Choosing operators to bound an observable: 5 electrons in 4 orbitals of H₃C···Cl···NH₂ with Cl 2.98 Å from C and 1.83 Å from N

The reacting complex H₃C···Cl···NH₂, with Cl 2.98 Å from C and 1.83 Å from N, in a straight line. We keep 5 electrons in 4 localized ROHF/def2-SVP orbitals of the doublet, and freeze the other 30. Filled in the mean field: 1 = σ(Cl–N), 2 = sp(N). Half filled: 3 = sp(C). Empty: 4 = σ*(Cl–N).

Let a_p and b_p remove an up and a down electron from orbital p, and E_pq = a_p†a_q + b_p†b_q. Then H = Σ h_pq E_pq + ½ Σ (pq|rs) (E_pq E_rs − δ_qr E_ps) is defined by these rounded integrals, with h_pq = h_qp and (pq|rs) = (qp|rs) = (rs|pq). Any others are set to zero. That can drop small repulsion integrals, apart from their mean field, which we add to h. With that and the rounding, this H is only a model of the active space. Energies are in millihartree.
h11 = −2324, h22 = −2282, h33 = −981, h44 = −1798, h12 = −146, h13 = −60, h14 = 293, h23 = 4, h24 = 64, h34 = 122
(11|11) = 587, (11|22) = 456, (11|33) = 160, (11|44) = 536, (22|22) = 744, (22|33) = 121, (22|44) = 486, (33|33) = 576, (33|44) = 176, (44|44) = 541
(12|12) = 27, (13|13) = 4, (14|14) = 156, (24|24) = 36, (34|34) = 10
(11|12) = 26, (11|13) = 25, (11|14) = −33, (11|24) = −31, (11|34) = −33, (22|12) = 24, (22|13) = 30, (22|14) = −160, (22|23) = −7, (22|24) = −6, (22|34) = −38, (33|13) = −22, (33|14) = 31, (33|23) = 6, (33|24) = −6, (33|34) = 48, (44|12) = 18, (44|13) = 23, (44|14) = −60, (44|23) = −2, (44|24) = −22, (44|34) = −33
(12|13) = 2, (12|14) = −10, (12|23) = 3, (12|24) = −28, (13|14) = −16, (13|34) = −4, (14|23) = 3, (14|24) = −2, (14|34) = 13, (23|24) = −4

E₀ is the lowest energy of this finite-basis H for 5 electrons with total spin 1/2. ⟨H⟩ is linear in the moments γ_pq = ⟨E_pq⟩ and Γ(pq|rs) = ⟨E_pq E_rs⟩ − δ_qr γ_ps, the spin-free one- and two-electron reduced density matrices (RDMs). As H is real, we can take the state to be real, with γ_pq = γ_qp and Γ(pq|rs) = Γ(rs|pq) = Γ(qp|sr). Minimizing ⟨H⟩ over all values of the moments that meet a chosen set of necessary conditions is a semidefinite program, and gives a lower bound (the variational 2-RDM method, or bootstrap).

Our operators are the excitations E_pq, the triplet excitations M_pq = √6 b_p†a_q, the singlet pairs S_pq = b_q a_p + b_p a_q, the triplet pairs T_pq = √6 a_q a_p, the hole pairs S† and T†, and c_p = √2 a_p and c†. The square roots only clear fractions. Averaging a state over all directions of its spin leaves γ and Γ unchanged, so we always do so, for trial states too. Then γ and Γ determine the averages of our operators' products. Normal ordering gives
⟨E_pq†E_rs⟩ = δ_pr γ_qs + Γ(qp|rs)
⟨M_pq†M_rs⟩ = 3δ_pr γ_qs − Γ(qp|rs) − 2Γ(qs|rp)
⟨S_pq†S_rs⟩ = Γ(pr|qs) + Γ(ps|qr)
⟨T_pq†T_rs⟩ = Γ(pr|qs) − Γ(ps|qr)
For holes, add 2δ_pq w_rs + 2δ_rs w_pq − δ_ps w_rq − δ_rq w_ps to each Γ(pq|rs), where w = δ − γ.

The N-representability conditions that we impose are:
- Sum rules, two for the number of electrons and one for the total spin: Σ γ_pp = 5, Σ_r Γ(pq|rr) = 4γ_pq and Σ Γ(pq|qp) = −4.
- Box bounds: 0 ≤ γ_pp ≤ 2, 0 ≤ Γ(pp|qq) ≤ 4, and any other γ is within ±1 and Γ within ±2.
- ⟨A†A⟩ ≥ 0 for each single operator A above.
- The square O†O has ⟨O†O⟩ ≥ 0 for every real combination O of the operators in a chosen basis, so that their moment matrix ⟨A†B⟩ is positive semidefinite. It has a block for each type of operator, and the constant 1 counts as type E. Complete blocks give the P (S, T), Q (S†, T†) and G (E, M) conditions.

This H is small enough to diagonalize, so we do that first. To make a trial state, we take the main kets of the exact lowest state, and optimize and round their amplitudes. This trial state, which we don't normalize, gives an upper bound. In its kets, pq creates the singlet pair a_p†b_q† + a_q†b_p†, pp creates a_p†b_p†, and a lone p creates a_p†.
ψ = 50|11 22 3⟩ − 7|22 44 3⟩ − 2|11 44 3⟩ − |12 44 3⟩ − |22 33 4⟩ + |22 44 1⟩
Its energy is U ≈ −6557.477, and its correlation energy, counted from its first ket, is 23. The orbitals hold 1.96, 2.00, 1.00 and 0.04 electrons. By the gap we mean U minus the lower bound, and by a gain or loss a rise or fall of the lower bound. We also solve with complete blocks beforehand, and use that bound and E₀ to judge our progress and decide when to stop.

We want to bound X = γ33 in the lowest state with this number and spin. It is the number of electrons in orbital 3, and is 1.0000 in ψ. That lowest state has ⟨H⟩ ≤ U, so we add that to the conditions, and find the least and the greatest X that they allow. We start from 41 operators, add 6 by a greedy search for the energy's bound, and drop 11 that add little to it. That gives this basis:
Complete blocks: c†
Block E: all but E12, E31, E33, E42 and E43
Block M: M11, M12, M14, M22, M23, M33, M41, M44
Block S: S11, S14, S22, S33, S44
Block S†: all but S12†, S13† and S24†

We first find the interval that complete blocks allow, so that we can stop if ours gets nearly as narrow. At each step we look for single operators or groups of up to three that would rule out the solution at either end, and shortlist them by cheap estimates that use ψ. We try each candidate by solving for both ends again, and keep the one that narrows the interval most per operator. Those that we show or work through are picked afterwards: the winner, the best for each end and for the energy, and a sample that favours the better ones. We give each with the lowest eigenvalue that its block would have at each end's solution, and with what it would gain for the energy's own lower bound. The ends are rounded outwards, and their rises and falls follow from the rounded ends. Choices are made before rounding, and ties or very near ties are broken arbitrarily. Gains, losses and computed bounds follow from the rounded gaps, so a very small gain or loss shows as zero. Moments, matrix entries, weights and other diagnostics are each rounded from unrounded values, so they can disagree in the last digits, or show as zero when small. Numbers are computed in floating point unless they are called proved. Proved bounds are also rounded outwards, and the proof rounds U up. By the minimizer we mean the optimal moments, taken near their analytic centre if they aren't unique.

Step 1. Now 0.9645 ≤ X ≤ 1.0467, and the gap is 9.00. We try 21 candidates, and show 8.
The solution with the greatest X has γ12 = 0.07 (0.01 in ψ; coefficient −292 in ⟨H⟩, counting every term with this moment) and γ44 = 0.09 (0.04 in ψ). For A = T14†, B = T12† and C = T24†,
⟨A†A⟩ = 6 − 3γ11 − 3γ44 + Γ(11|44) − Γ(14|41) = 0
⟨A†B⟩ = −3γ24 + Γ(11|24) − Γ(12|41) = −0.08, ⟨B†B⟩ = 6 − 3γ11 − 3γ22 + Γ(11|22) − Γ(12|21) = 0.06
⟨A†C⟩ = −3γ12 + Γ(12|44) − Γ(14|42) = −0.13, ⟨B†C⟩ = 3γ14 + Γ(12|24) − Γ(14|22) = −0.01, ⟨C†C⟩ = 6 − 3γ22 − 3γ44 + Γ(22|44) − Γ(24|42) = 0.15
So O = A + 0.5B + 0.5C has ⟨O†O⟩ = −0.16, against 0.001 in ψ.
add | eigenvalue at the least X | at the greatest | rise of the least X | fall of the greatest | gain for the energy
E12 | −0.043 | −0.10 | 0.0067 | 0.0178 | 1.15
E43 | −0.12 | −0.084 | 0.0184 | 0.0135 | 4.98
M21 | −0.13 | −0.23 | 0.0084 | 0.0183 | 1.54
S24 | −0.054 | −0.057 | 0.0020 | 0.0037 | 0.20
S12† | −0.085 | −0.21 | 0.0049 | 0.0123 | 0.95
S13† | −0.25 | −0.18 | 0.0105 | 0.0107 | 3.08
T12†, T14†, T24† | −0.070 | −0.11 | 0.0061 | 0.0148 | 0.87
T14†, T34† | −0.026 | −0.024 | 0.0022 | 0.0019 | 0.29
We keep E43, which moves an electron from sp(C) to σ*(Cl–N).

Step 2. Now 0.9829 ≤ X ≤ 1.0332, and the gap is 4.02. We try 22 candidates, and show 6.
The solution with the greatest X has Γ(23|42) = 0.06 (0.00 in ψ; coefficient −8 in ⟨H⟩) and γ34 = −0.06 (0.00 in ψ; coefficient 244 in ⟨H⟩). For A = S23† and B = S24†,
⟨A†A⟩ = 2 − γ22 − γ33 + Γ(22|33) + Γ(23|32) = 0.00
⟨A†B⟩ = −γ34 + Γ(22|34) + Γ(23|42) = 0.066, ⟨B†B⟩ = 2 − γ22 − γ44 + Γ(22|44) + Γ(24|42) = 0.02
So O = A − 0.9B has ⟨O†O⟩ = −0.10, against 0.002 in ψ.
add | at the least | at the greatest | rise | fall | energy
M13 | −0.052 | −0.11 | 0.0012 | 0.0023 | 0.21
M21 | −0.094 | −0.18 | 0.0062 | 0.0166 | 1.49
M24 | −0.053 | −0.14 | 0.0009 | 0.0034 | 0.17
S13† | −0.043 | −0.068 | 0.0011 | 0.0029 | 0.32
S13†, S24† | −0.059 | −0.11 | 0.0024 | 0.0111 | 0.74
S24† | −0.033 | −0.074 | 0.0016 | 0.0081 | 0.44
We keep M21, which moves an electron from σ(Cl–N) to sp(N) and flips its spin.

Step 3. Now 0.9891 ≤ X ≤ 1.0166, and the gap is 2.529. We try 24 candidates, and show 10.
The solution with the greatest X has Γ(14|24) = 0.12 (0.04 in ψ; coefficient −4 in ⟨H⟩) and Γ(24|24) = −0.14 (−0.08 in ψ; coefficient 36 in ⟨H⟩). For A = E24, B = E42 and C = E41,
⟨A†A⟩ = γ44 + Γ(24|42) = 0.0099
⟨A†B⟩ = Γ(24|24) = −0.135, ⟨B†B⟩ = γ22 + Γ(24|42) = 1.93
⟨A†C⟩ = Γ(14|24) = 0.115, ⟨B†C⟩ = γ12 + Γ(14|42) = 0.00, ⟨C†C⟩ = γ11 + Γ(14|41) = 1.94
So O = A + 0.07B − 0.06C has ⟨O†O⟩ = −0.0064, against 0.0049 in ψ.
add | at the least | at the greatest | rise | fall | energy
E42 | −0.011 | −0.017 | 0.0020 | 0.0037 | 0.677
M13 | −0.019 | −0.033 | 0.0002 | 0.0006 | 0.046
M32 | −0.0074 | −0.0040 | 0.0001 | 0.0002 | 0.050
M34 | −0.025 | −0.069 | 0.0004 | 0.0026 | 0.468
S12, S13, S34 | −0.059 | −0.045 | 0.0052 | 0.0041 | 0.931
S12, S24 | −0.014 | −0.041 | 0.0006 | 0.0025 | 0.298
S24 | −0.0062 | −0.022 | 0.0001 | 0.0009 | 0.058
S34 | −0.032 | −0.034 | 0.0033 | 0.0008 | 0.139
S24† | −0.017 | −0.034 | 0.0007 | 0.0026 | 0.357
T13†, T23†, T24† | −0.0029 | −0.027 | 0.0000 | 0.0020 | 0.186
We keep E42, which moves an electron from sp(N) to σ*(Cl–N).

Step 4. Now 0.9911 ≤ X ≤ 1.0129, and the gap is 1.852. We try 22 candidates, and show 10.
The solution with the least X has Γ(33|34) = −0.018 (−0.003 in ψ; coefficient 96 in ⟨H⟩), Γ(33|33) = 0.000, Γ(33|44) = 0.05 and Γ(34|43) = −0.01. For O = S33 + 0.6 S34,
⟨O†O⟩ = 2Γ(33|33) + 0.36[Γ(33|44) + Γ(34|43)] + 2.4Γ(33|34) = 0.000 + 0.014 − 0.043 = −0.029, against 0.0029 in ψ.
add | at the least | at the greatest | rise | fall | energy
E31 | −0.0039 | −0.00074 | 0.0010 | 0.0014 | 0.324
M13 | −0.025 | −0.038 | 0.0004 | 0.0006 | 0.089
M31 | −0.0031 | −0.0063 | 0.0001 | 0.0001 | 0.120
M34 | −0.029 | −0.059 | 0.0004 | 0.0023 | 0.347
S13, S34 | −0.049 | −0.029 | 0.0040 | 0.0015 | 0.302
S34 | −0.031 | −0.029 | 0.0030 | 0.0007 | 0.101
S12† | −0.014 | −0.019 | 0.0008 | 0.0008 | 0.093
S13† | −0.038 | −0.053 | 0.0005 | 0.0012 | 0.154
S24† | −0.012 | −0.027 | 0.0006 | 0.0026 | 0.301
T23†, T24† | −0.0028 | −0.018 | 0.0000 | 0.0014 | 0.169
We keep S34, which takes a singlet pair from sp(C) and σ*(Cl–N).

Step 5. Now 0.9941 ≤ X ≤ 1.0122, and the gap is 1.751. We try 23 candidates, and show 9.
The solution with the greatest X has γ34 = −0.026 (−0.003 in ψ; coefficient 244 in ⟨H⟩) and Γ(24|44) = 0.008 (0.000 in ψ; coefficient −44 in ⟨H⟩). For A = M24, B = M23 and C = M44,
⟨A†A⟩ = 3γ44 − 2Γ(22|44) − Γ(24|42) = 0.017
⟨A†B⟩ = 3γ34 − 2Γ(22|34) − Γ(23|42) = −0.050, ⟨B†B⟩ = 3γ33 − 2Γ(22|33) − Γ(23|32) = 0.04
⟨A†C⟩ = −3Γ(24|44) = −0.025, ⟨B†C⟩ = −Γ(23|44) − 2Γ(24|43) = −0.012, ⟨C†C⟩ = 3γ44 − 3Γ(44|44) = 0.01
So O = A + 0.7B + 0.7C has ⟨O†O⟩ = −0.075, against 0.015 in ψ.
add | at the least | at the greatest | rise | fall | energy
E31 | −0.011 | −0.0010 | 0.0012 | 0.0012 | 0.252
E31, E33 | −0.015 | −0.0062 | 0.0012 | 0.0012 | 0.252
M13 | −0.022 | −0.032 | 0.0003 | 0.0010 | 0.127
M24 | −0.017 | −0.057 | 0.0007 | 0.0018 | 0.240
M32 | −0.0019 | −0.0019 | 0.0001 | 0.0002 | 0.021
M34 | −0.010 | −0.016 | 0.0004 | 0.0016 | 0.287
S12 | −0.0045 | −0.0040 | 0.0001 | 0.0004 | 0.023
S12† | −0.052 | −0.017 | 0.0004 | 0.0008 | 0.118
S24† | −0.0040 | −0.023 | 0.0002 | 0.0021 | 0.258
We keep M24, which moves an electron from σ*(Cl–N) to sp(N) and flips its spin.

Step 6. Now 0.9948 ≤ X ≤ 1.0104, and the gap is 1.511. We try 23 candidates, and show 7.
The solution with the least X has Γ(34|43) = −0.048 (−0.022 in ψ; coefficient 10 in ⟨H⟩) and Γ(13|34) = 0.10 (0.00 in ψ; coefficient −8 in ⟨H⟩). For A = E34 and B = E31,
⟨A†A⟩ = γ44 + Γ(34|43) = 0.0044
⟨A†B⟩ = γ14 + Γ(13|34) = 0.099, ⟨B†B⟩ = γ11 + Γ(13|31) = 1.01
So O = A − 0.1B has ⟨O†O⟩ = −0.0053, against 0.032 in ψ.
add | at the least | at the greatest | rise | fall | energy
E31 | −0.011 | −0.0022 | 0.0012 | 0.0014 | 0.286
M13 | −0.015 | −0.011 | 0.0002 | 0.0007 | 0.094
M13, M42, M43 | −0.023 | −0.020 | 0.0019 | 0.0020 | 0.516
M34 | −0.0080 | −0.018 | 0.0004 | 0.0014 | 0.213
M42 | −0.0091 | −0.014 | 0.0004 | 0.0010 | 0.213
S13 | −0.022 | −0.0058 | 0.0006 | 0.0004 | 0.077
S12†, S13†, S24† | −0.033 | −0.019 | 0.0011 | 0.0027 | 0.239
We keep E31, which moves an electron from σ(Cl–N) to sp(C).

Step 7. Now 0.99600 ≤ X ≤ 1.00900, and the gap is 1.225. We try 21 candidates, and show 7.
The solution with the greatest X has γ34 = −0.021 (−0.003 in ψ; coefficient 244 in ⟨H⟩). For A = M24, B = M23 and C = M42,
⟨A†A⟩ = 3γ44 − 2Γ(22|44) − Γ(24|42) = 0.024
⟨A†B⟩ = 3γ34 − 2Γ(22|34) − Γ(23|42) = −0.027, ⟨B†B⟩ = 3γ33 − 2Γ(22|33) − Γ(23|32) = 0.035
⟨A†C⟩ = −3Γ(24|24) = 0.33, ⟨B†C⟩ = −3Γ(23|24) = −0.02, ⟨C†C⟩ = 3γ22 − 2Γ(22|44) − Γ(24|42) = 5.84
So O = A + 0.6B − 0.05C has ⟨O†O⟩ = −0.013, against 0.0050 in ψ.
add | at the least | at the greatest | rise | fall | energy
E12 | −0.0031 | −0.0055 | 0.00031 | 0.00122 | 0.158
M31 | −0.0055 | −0.0021 | 0.00033 | 0.00023 | 0.079
M31, M34, M42 | −0.011 | −0.023 | 0.00090 | 0.00233 | 0.388
M32 | −0.00036 | −0.00064 | 0.00003 | 0.00006 | 0.016
M42 | −0.0080 | −0.014 | 0.00048 | 0.00110 | 0.210
M43 | −0.0072 | −0.0030 | 0.00077 | 0.00042 | 0.177
S13 | −0.0067 | −0.0042 | 0.00013 | 0.00026 | 0.027
We keep M42, which moves an electron from sp(N) to σ*(Cl–N) and flips its spin.

Step 8. Now 0.99648 ≤ X ≤ 1.00790, and the gap is 1.015. We try 20 candidates, and show 7.
The solution with the greatest X has Γ(33|34) = −0.015 (−0.003 in ψ; coefficient 96 in ⟨H⟩) and Γ(14|43) = 0.010 (0.003 in ψ; coefficient 26 in ⟨H⟩). For A = S14, B = S33, C = S34 and D = S24,
⟨A†A⟩ = Γ(11|44) + Γ(14|41) = 0.0055
⟨A†B⟩ = 2Γ(13|43) = 0.0003, ⟨B†B⟩ = 2Γ(33|33) = 0.032
⟨A†C⟩ = Γ(13|44) + Γ(14|43) = 0.0089, ⟨B†C⟩ = 2Γ(33|34) = −0.0307, ⟨C†C⟩ = Γ(33|44) + Γ(34|43) = 0.047
⟨A†D⟩ = Γ(12|44) + Γ(14|42) = 0.0099, ⟨B†D⟩ = 2Γ(23|43) = −0.006, ⟨C†D⟩ = Γ(23|44) + Γ(24|43) = −0.001, ⟨D†D⟩ = Γ(22|44) + Γ(24|42) = 0.037
So O = A − 0.5B − 0.5C − 0.3D has ⟨O†O⟩ = −0.0040, against 0.0089 in ψ.
add | at the least | at the greatest | rise | fall | energy
M13, M31 | −0.0087 | −0.0084 | 0.00048 | 0.00102 | 0.195
M13, M31, M43 | −0.012 | −0.0094 | 0.00135 | 0.00156 | 0.383
M32 | −0.00030 | −0.0013 | 0.00003 | 0.00014 | 0.034
M34 | −0.0034 | −0.017 | 0.00011 | 0.00088 | 0.097
M43 | −0.0071 | −0.0037 | 0.00090 | 0.00063 | 0.201
S13 | −0.0047 | −0.0024 | 0.00005 | 0.00006 | 0.007
S24 | −0.0024 | −0.0028 | 0.00001 | 0.00008 | 0.000
We keep M43, which moves an electron from sp(C) to σ*(Cl–N) and flips its spin.

Step 9. Now 0.99738 ≤ X ≤ 1.00727, and the gap is 0.814. We try 18 candidates, and show 9.
The solution with the greatest X has γ34 = −0.015 (−0.003 in ψ; coefficient 244 in ⟨H⟩) and Γ(23|42) = 0.013 (0.003 in ψ; coefficient −8 in ⟨H⟩). For A = S23† and B = S24†,
⟨A†A⟩ = 2 − γ22 − γ33 + Γ(22|33) + Γ(23|32) = 0.000
⟨A†B⟩ = −γ34 + Γ(22|34) + Γ(23|42) = 0.008, ⟨B†B⟩ = 2 − γ22 − γ44 + Γ(22|44) + Γ(24|42) = 0.002
So O = A − 0.9B has ⟨O†O⟩ = −0.013, against 0.0020 in ψ.
add | at the least | at the greatest | rise | fall | energy
E12 | −0.0016 | −0.0039 | 0.00012 | 0.00077 | 0.062
M31 | −0.0070 | −0.0026 | 0.00037 | 0.00039 | 0.097
M34 | −0.0017 | −0.019 | 0.00007 | 0.00076 | 0.050
S24 | −0.0014 | −0.0012 | 0.00002 | 0.00002 | 0.000
S13† | −0.0041 | −0.010 | 0.00008 | 0.00075 | 0.022
S24† | −0.0018 | −0.0083 | 0.00016 | 0.00080 | 0.074
T12†, T23†, T24† | −0.0019 | −0.0075 | 0.00002 | 0.00022 | 0.007
T13†, T14† | −0.0023 | −0.0037 | 0.00018 | 0.00011 | 0.032
T13†, T14†, T23† | −0.0050 | −0.0039 | 0.00021 | 0.00012 | 0.034
We keep S24†, which puts a singlet pair into sp(N) and σ*(Cl–N).

Step 10. Now 0.99754 ≤ X ≤ 1.00647, and the gap is 0.740. We try 19 candidates, and show 8.
The solution with the greatest X has γ34 = −0.014 (−0.003 in ψ; coefficient 244 in ⟨H⟩) and Γ(13|31) = −0.999 (−0.980 in ψ; coefficient 4 in ⟨H⟩). For A = S13† and B = S14†,
⟨A†A⟩ = 2 − γ11 − γ33 + Γ(11|33) + Γ(13|31) = 0.002
⟨A†B⟩ = −γ34 + Γ(11|34) + Γ(13|41) = 0.0070, ⟨B†B⟩ = 2 − γ11 − γ44 + Γ(11|44) + Γ(14|41) = 0.001
So O = A − B has ⟨O†O⟩ = −0.011, against 0.015 in ψ.
add | at the least | at the greatest | rise | fall | energy
E12 | −0.0010 | −0.0030 | 0.00007 | 0.00067 | 0.038
M31 | −0.0043 | −0.0029 | 0.00034 | 0.00037 | 0.122
S12 | −0.0025 | −0.0022 | 0.00002 | 0.00006 | 0.000
S12, S13 | −0.0042 | −0.0033 | 0.00005 | 0.00019 | 0.002
S12† | −0.050 | −0.025 | 0.00012 | 0.00035 | 0.012
S13† | −0.0045 | −0.010 | 0.00008 | 0.00090 | 0.017
T12†, T14†, T23† | −0.0046 | −0.0061 | 0.00012 | 0.00016 | 0.009
T23†, T24† | −0.00015 | −0.0083 | 0.00000 | 0.00036 | 0.002
We keep S13†, which puts a singlet pair into σ(Cl–N) and sp(C).

Step 11. Now 0.99762 ≤ X ≤ 1.00557, and the gap is 0.723. We try 18 candidates, and show 6.
The solution with the greatest X has Γ(24|43) = 0.0021 (−0.0004 in ψ; coefficient 0 in ⟨H⟩) and Γ(14|43) = 0.007 (0.003 in ψ; coefficient 26 in ⟨H⟩). For A = M44, B = M23 and C = M13,
⟨A†A⟩ = 3γ44 − 3Γ(44|44) = 0.0015
⟨A†B⟩ = −Γ(23|44) − 2Γ(24|43) = −0.0026, ⟨B†B⟩ = 3γ33 − 2Γ(22|33) − Γ(23|32) = 0.019
⟨A†C⟩ = −Γ(13|44) − 2Γ(14|43) = −0.0125, ⟨B†C⟩ = −2Γ(12|33) − Γ(13|32) = −0.022, ⟨C†C⟩ = 3γ33 − 2Γ(11|33) − Γ(13|31) = 0.087
So O = A + 0.4B + 0.2C has ⟨O†O⟩ = −0.0026, against 0.0029 in ψ.
add | at the least | at the greatest | rise | fall | energy
E12 | −0.0010 | −0.0022 | 0.00007 | 0.00055 | 0.041
M13 | −0.0034 | −0.0062 | 0.00027 | 0.00070 | 0.175
M31 | −0.0067 | −0.0033 | 0.00038 | 0.00050 | 0.130
S23 | −0.00015 | −0.00010 | 0.00001 | 0.00000 | 0.000
S24 | −0.0011 | −0.00085 | 0.00002 | 0.00006 | 0.002
T13†, T14† | −0.0026 | 0.0005 | 0.00030 | 0.00000 | 0.016
We keep M13, which moves an electron from sp(C) to σ(Cl–N) and flips its spin.

Step 12. Now 0.99789 ≤ X ≤ 1.00487, and the gap is 0.548. We try 17 candidates, and show 7.
The solution with the least X has γ34 = −0.012 (−0.003 in ψ; coefficient 244 in ⟨H⟩) and γ44 = 0.0464 (0.0442 in ψ). For A = T14† and B = T13†,
⟨A†A⟩ = 6 − 3γ11 − 3γ44 + Γ(11|44) − Γ(14|41) = 0
⟨A†B⟩ = −3γ34 + Γ(11|34) − Γ(13|41) = 0.0101, ⟨B†B⟩ = 6 − 3γ11 − 3γ33 + Γ(11|33) − Γ(13|31) = 0.050
So O = A − 0.2B has ⟨O†O⟩ = −0.0020, against 0.00028 in ψ.
add | at the least | at the greatest | rise | fall | energy
E12 | −0.0012 | −0.0024 | 0.00005 | 0.00049 | 0.028
M31 | −0.0063 | −0.0029 | 0.00022 | 0.00040 | 0.091
M31, M32, M34 | −0.0063 | −0.0076 | 0.00028 | 0.00099 | 0.165
M31, M34 | −0.0063 | −0.0065 | 0.00024 | 0.00082 | 0.149
M32 | −0.00016 | −0.0014 | 0.00002 | 0.00015 | 0.011
S23 | −0.000068 | −0.00018 | 0.00000 | 0.00000 | 0.000
T13†, T14† | −0.0020 | 0.0016 | 0.00020 | 0.00000 | 0.001
We keep M31, which moves an electron from σ(Cl–N) to sp(C) and flips its spin.

Step 13. Now 0.99811 ≤ X ≤ 1.00447, and the gap is 0.457. We try 15 candidates, and show 9.
The solution with the least X has Γ(34|43) = −0.037 (−0.022 in ψ; coefficient 10 in ⟨H⟩) and Γ(33|33) = 0.0002 (0.0008 in ψ). For A = S33, B = S34 and C = S13,
⟨A†A⟩ = 2Γ(33|33) = 0.00049
⟨A†B⟩ = 2Γ(33|34) = −0.00184, ⟨B†B⟩ = Γ(33|44) + Γ(34|43) = 0.0074
⟨A†C⟩ = 2Γ(13|33) = 0.0023, ⟨B†C⟩ = Γ(13|34) + Γ(14|33) = 0.033, ⟨C†C⟩ = Γ(11|33) + Γ(13|31) = 0.99
So O = A + 0.3B − 0.01C has ⟨O†O⟩ = −0.000093, against 0.00035 in ψ.
add | at the least | at the greatest | rise | fall | energy
E12 | −0.0014 | −0.0028 | 0.00010 | 0.00064 | 0.054
M32 | −0.00031 | −0.0012 | 0.00004 | 0.00018 | 0.026
M34 | −0.0017 | −0.0042 | 0.00002 | 0.00042 | 0.058
S12 | −0.0016 | −0.0041 | 0.00002 | 0.00014 | 0.006
S13 | −0.00027 | −0.00029 | 0.00003 | 0.00000 | 0.000
S23 | −0.000069 | −0.00020 | 0.00001 | 0.00000 | 0.001
T12†, T14† | −0.0012 | 0.0031 | 0.00009 | 0.00000 | 0.000
T13†, T14† | −0.0022 | 0.0015 | 0.00023 | 0.00000 | 0.001
T14†, T23† | −0.0030 | −0.0057 | 0.00004 | 0.00011 | 0.001
We keep E12, which moves an electron from sp(N) to σ(Cl–N).

Step 14. Now 0.99821 ≤ X ≤ 1.00383, and the gap is 0.403. We try 14 candidates, and show 7.
The solution with the greatest X has Γ(13|23) = 0.028 (0.000 in ψ; coefficient 0 in ⟨H⟩), γ11 = 1.96, γ22 = 1.99, γ33 = 1.004, Γ(11|22) = 3.91, Γ(12|21) = −1.95 and Γ(33|33) = 0.008. For O = S12† − S33†,
⟨O†O⟩ = [2 − γ11 − γ22 + Γ(11|22) + Γ(12|21)] + [4 − 4γ33 + 2Γ(33|33)] − 4Γ(13|23) = 0.010 + 0.000 − 0.112 = −0.102, against 0.003 in ψ.
add | at the least | at the greatest | rise | fall | energy
M32 | −0.00013 | −0.00087 | 0.00002 | 0.00016 | 0.017
M34 | −0.00072 | −0.0019 | 0.00001 | 0.00027 | 0.040
S12 | −0.0027 | −0.0027 | 0.00004 | 0.00005 | 0.002
S24 | −0.00056 | −0.00085 | 0.00002 | 0.00007 | 0.002
S12† | −0.045 | −0.054 | 0.00008 | 0.00036 | 0.030
T13†, T14† | −0.0022 | 0.0012 | 0.00020 | 0.00000 | 0.001
T14†, T23†, T24† | −0.0010 | −0.0040 | 0.00008 | 0.00010 | 0.002
We keep S12†, which puts a singlet pair into σ(Cl–N) and sp(N).

Step 15. Now 0.99829 ≤ X ≤ 1.00347, and the gap is 0.373. We try 14 candidates, and show 6.
The solution with the least X has γ44 = 0.0459 (0.0442 in ψ) and γ34 = −0.007 (−0.003 in ψ; coefficient 244 in ⟨H⟩). For A = T14† and B = T13†,
⟨A†A⟩ = 6 − 3γ11 − 3γ44 + Γ(11|44) − Γ(14|41) = 0
⟨A†B⟩ = −3γ34 + Γ(11|34) − Γ(13|41) = 0.0106, ⟨B†B⟩ = 6 − 3γ11 − 3γ33 + Γ(11|33) − Γ(13|31) = 0.046
So O = A − 0.2B has ⟨O†O⟩ = −0.0024, against 0.00028 in ψ.
add | at the least | at the greatest | rise | fall | energy
M32 | −0.00012 | −0.00050 | 0.00002 | 0.00011 | 0.014
M34 | −0.0016 | −0.0014 | 0.00003 | 0.00018 | 0.027
S12, S13 | −0.0013 | −0.0029 | 0.00005 | 0.00018 | 0.001
S13 | −0.00026 | −0.00028 | 0.00002 | 0.00001 | 0.000
S23 | −0.00010 | −0.00031 | 0.00001 | 0.00001 | 0.001
T13†, T14† | −0.0023 | 0.0020 | 0.00022 | 0.00000 | 0.001
We keep M34, which moves an electron from σ*(Cl–N) to sp(C) and flips its spin.

Step 16. Now 0.99832 ≤ X ≤ 1.00329, and the gap is 0.346. We try 10 candidates, and show 8.
The solution with the least X has γ34 = −0.008 (−0.003 in ψ; coefficient 244 in ⟨H⟩) and γ44 = 0.0459 (0.0442 in ψ). For A = T14† and B = T13†,
⟨A†A⟩ = 6 − 3γ11 − 3γ44 + Γ(11|44) − Γ(14|41) = 0
⟨A†B⟩ = −3γ34 + Γ(11|34) − Γ(13|41) = 0.0103, ⟨B†B⟩ = 6 − 3γ11 − 3γ33 + Γ(11|33) − Γ(13|31) = 0.046
So O = A − 0.2B has ⟨O†O⟩ = −0.0023, against 0.00028 in ψ.
add | at the least | at the greatest | rise | fall | energy
M32 | −0.000080 | −0.00058 | 0.00002 | 0.00013 | 0.010
S12 | −0.00079 | −0.0024 | 0.00001 | 0.00013 | 0.001
S12, S13 | −0.0014 | −0.0032 | 0.00004 | 0.00025 | 0.002
S12, S13, S24 | −0.0016 | −0.0032 | 0.00007 | 0.00025 | 0.002
S24 | −0.00049 | −0.000044 | 0.00003 | 0.00000 | 0.000
T12†, T23†, T24† | −0.00072 | −0.00031 | 0.00007 | 0.00000 | 0.000
T13†, T14† | −0.0022 | 0.0021 | 0.00020 | 0.00000 | 0.000
T13†, T14†, T23† | −0.0044 | 0.0009 | 0.00021 | 0.00000 | 0.000
We keep M32, which moves an electron from sp(N) to sp(C) and flips its spin.

Step 17. Now 0.99834 ≤ X ≤ 1.00316, and the gap is 0.336. We try 10 candidates, and show 9.
The solution with the least X has γ34 = −0.007 (−0.003 in ψ; coefficient 244 in ⟨H⟩) and γ44 = 0.0459 (0.0442 in ψ). For A = T14† and B = T13†,
⟨A†A⟩ = 6 − 3γ11 − 3γ44 + Γ(11|44) − Γ(14|41) = 0
⟨A†B⟩ = −3γ34 + Γ(11|34) − Γ(13|41) = 0.0104, ⟨B†B⟩ = 6 − 3γ11 − 3γ33 + Γ(11|33) − Γ(13|31) = 0.046
So O = A − 0.2B has ⟨O†O⟩ = −0.0023, against 0.00028 in ψ.
add | at the least | at the greatest | rise | fall | energy
S12 | −0.00086 | −0.0024 | 0.00001 | 0.00012 | 0.001
S12, S13 | −0.0015 | −0.0032 | 0.00004 | 0.00023 | 0.001
S23 | −0.000052 | −0.00028 | 0.00001 | 0.00001 | 0.000
S24 | −0.00045 | −0.000022 | 0.00003 | 0.00000 | 0.000
T12†, T23†, T24† | −0.00069 | −0.00031 | 0.00006 | 0.00000 | 0.000
T13†, T14† | −0.0023 | 0.0021 | 0.00020 | 0.00000 | 0.001
T13†, T14†, T23† | −0.0045 | 0.0017 | 0.00021 | 0.00000 | 0.001
T14†, T23†, T24† | −0.0014 | −0.00011 | 0.00011 | 0.00000 | 0.000
T14†, T24† | −0.00073 | 0.0005 | 0.00010 | 0.00000 | 0.000
We keep S12 and S13.

We have added 18 operators. We stop here to keep the program small. A greedy search for the energy's bound, in which we allow larger groups, would have added E12, E31, E42, E43, M13, M21, M24, M31, M32, M34, M42, M43, S34, S12†, S13† and S24† instead. It takes two more steps, which we undo because they gain less per operator than this search's threshold for a last step, about 0.46% of the gap. For X the threshold was 0.4% of the interval's width, so the comparison isn't on equal terms.
basis | least X | greatest X | energy's gap
chosen for X | 0.9983 | 1.0030 | 0.335
chosen for the energy | 0.9983 | 1.0032 | 0.336
complete | 0.9986 | 1.0029 | 0.333

For a proof, we bound H + fX from below with our basis, where 1/|f| is about the multiplier of the energy condition at each end. The certificates, rounded to rational numbers and verified in exact arithmetic, prove that in every state with this number and spin:
⟨H⟩ + 310X ≥ −6247.978, so ⟨H⟩ ≤ −6557.476 gives X ≥ 0.9983.
⟨H⟩ − 230X ≥ −6788.149, so ⟨H⟩ ≤ −6557.476 gives X ≤ 1.0030.
So we have proved 0.9983 ≤ X ≤ 1.0030 in the lowest state of this H with this number and spin. The exact state from our earlier diagonalization has X ≈ 1.0002.